A one-dimensional mixture of three Bose gases and one Fermi gas with contact repulsion

Spinless particles fill an infinite line, with ħ = 1, total density 1 and pair potentials λc δ(x − x′). We bound the ground-state energy per particle, E, at λ = 0.02, 0.2, 1 and 5.

Species | Density | Mass | c with A | c with B | c with C | c with D
A (boson) | 0.2 | 1 | 6 | 4 | 2 | 3
B (boson) | 0.1 | 1 | 4 | 8 | 3 | 1
C (boson) | 0.4 | 1 | 2 | 3 | 6 | 4
D (fermion) | 0.3 | 1 | 3 | 1 | 4 | –

Bounds on E and e(γ) are rounded outwards (lower ones down, upper ones up). Gaps come from the printed numbers.

A Lieb–Liniger gas of density n, inverse mass μ and coupling g has the energy density μn³e(γ)/2, with γ = g/(μn). Here e rises from γ at weak coupling to π²/3, and is enclosed from its integral equation, at the unrounded γ. The lowest state of any symmetry is bosonic, so this is a lower bound for any set of species that share μ and g. Split H into such pieces, where the μ's of those that hold a species add to at most its 1/mass, and the g's of those that hold a pair to at most its λc. The pieces' energies add to a lower bound. Like fermions never meet, so their coupling counts as ∞.

λ | Piece | n | μ | g | γ | e(γ) ≥ | Energy
0.02 | ABCD | 1 | 0.03 | 0.02 | 0.667 | 0.4640 | 0.00696
0.02 | ACD | 0.9 | 0.027 | 0.02 | 0.823 | 0.5493 | 0.00541
0.02 | AB | 0.3 | 0.42 | 0.06 | 0.476 | 0.3512 | 0.00199
0.02 | AD | 0.5 | 0.011 | 0.02 | 3.64 | 1.506 | 0.00104
0.02 | BC | 0.5 | 0.5 | 0.04 | 0.160 | 0.1344 | 0.00420
0.02 | CD | 0.7 | 0.037 | 0.04 | 1.54 | 0.8802 | 0.00559
0.02 | B | 0.1 | 0.05 | 0.04 | 8.00 | 2.146 | 0.00005
0.02 | D | 0.3 | 0.895 | ∞ | ∞ | 3.289 | 0.03974
So E ≥ 0.0649.
0.2 | ABCD | 1 | 0.2 | 0.2 | 1.00 | 0.6391 | 0.0639
0.2 | ACD | 0.9 | 0.2 | 0.2 | 1.11 | 0.6923 | 0.0505
0.2 | AB | 0.3 | 0.48 | 0.596 | 4.14 | 1.612 | 0.0104
0.2 | AD | 0.5 | 0.106 | 0.2 | 3.77 | 1.536 | 0.0102
0.2 | BC | 0.5 | 0.32 | 0.4 | 2.50 | 1.211 | 0.0242
0.2 | CD | 0.7 | 0.28 | 0.4 | 2.04 | 1.064 | 0.0511
0.2 | A | 0.2 | 0.014 | 0.004 | 1.43 | 0.8327 | 0.00005
0.2 | D | 0.3 | 0.214 | ∞ | ∞ | 3.289 | 0.0095
So E ≥ 0.219. Unused coupling: AB 0.004, BB 0.404.
1 | ABCD | 1 | 0.32 | 1 | 3.13 | 1.384 | 0.2214
1 | ACD | 0.9 | 0.26 | 1 | 4.27 | 1.638 | 0.1552
1 | AB | 0.3 | 0.31 | 3 | 32.3 | 2.918 | 0.0122
1 | AD | 0.5 | 0.11 | 1 | 18.2 | 2.676 | 0.0184
1 | BC | 0.5 | 0.11 | 2 | 36.4 | 2.956 | 0.0203
1 | CD | 0.7 | 0.31 | 2 | 9.22 | 2.252 | 0.1197
1 | B | 0.1 | 0.26 | 2 | 76.9 | 3.125 | 0.0004
So E ≥ 0.547.
5 | ABCD | 1 | 0.6 | 5 | 8.33 | 2.177 | 0.653
5 | ACD | 0.9 | 0.4 | 5 | 13.9 | 2.526 | 0.368
5 | B | 0.1 | 0.4 | 35 | 875 | 3.274 | 0.001
So E ≥ 1.02. Unused coupling: AA 20, AB 15, AD 5, BC 10, CC 20, CD 10.

From above, a group of species shares one Lieb–Liniger wavefunction, with μ averaged over its particles and g over its pairs. Groups that overlap are independent, and add the mean field λc n n′ for each two of their species. Separate domains divide the line; n is then the density inside one, and its energy is weighted by its share.

λ | Group | Domain (share) | n | μ | g | γ | e(γ) ≤ | Energy
0.02 | AB | 1 (1) | 0.3 | 1 | 8/75 | 0.356 | 0.2738 | 0.00370
0.02 | C | 1 (1) | 0.4 | 1 | 0.12 | 0.300 | 0.2361 | 0.00756
0.02 | D | 1 (1) | 0.3 | 1 | ∞ | ∞ | 3.290 | 0.04442
Mean field adds 0.01940, so E ≤ 0.0751.
0.2 | AB | 1 (1) | 0.3 | 1 | 16/15 | 3.56 | 1.489 | 0.0201
0.2 | C | 1 (1) | 0.4 | 1 | 1.2 | 3.00 | 1.353 | 0.0433
0.2 | D | 1 (1) | 0.3 | 1 | ∞ | ∞ | 3.290 | 0.0444
Mean field adds 0.1940, so E ≤ 0.302.
1 | AC | 1 (0.57) | 20/19 | 1 | 38/9 | 4.01 | 1.587 | 0.5275
1 | B | 2 (0.43) | 10/43 | 1 | 8 | 34.4 | 2.940 | 0.0080
1 | D | 2 (0.43) | 30/43 | 1 | ∞ | ∞ | 3.290 | 0.2402
Mean field adds 0.0698, so E ≤ 0.846.
5 | ABC | 1 (0.68) | 35/34 | 1 | 1000/49 | 19.8 | 2.720 | 1.009
5 | D | 2 (0.32) | 15/16 | 1 | ∞ | ∞ | 3.290 | 0.434
So E ≤ 1.45.

Method | λ = 0.02 | λ = 0.2 | λ = 1 | λ = 5
E ≥, pieces of one species (0.04 s per λ) | 0.0541 | 0.096 | 0.139 | 0.15
E ≥, pieces of up to two species (0.09 s) | 0.0614 | 0.186 | 0.401 | 0.53
E ≥, pieces of up to three species (0.2 s) | 0.0645 | 0.216 | 0.528 | 0.89
E ≥, pieces of up to four species (0.2 s) | 0.0649 | 0.219 | 0.547 | 1.02
E ≤, all independent | 0.0752 | 0.307 | 1.190 | 5.41
E ≤, one group | 1.6450 | 1.645 | 1.645 | 1.65
E ≤, all apart | 0.1827 | 0.576 | 1.129 | 1.51
E ≤, best grouping | 0.0751 | 0.302 | 0.846 | 1.45
best gap/upper bound | 14% | 27% | 35% | 30%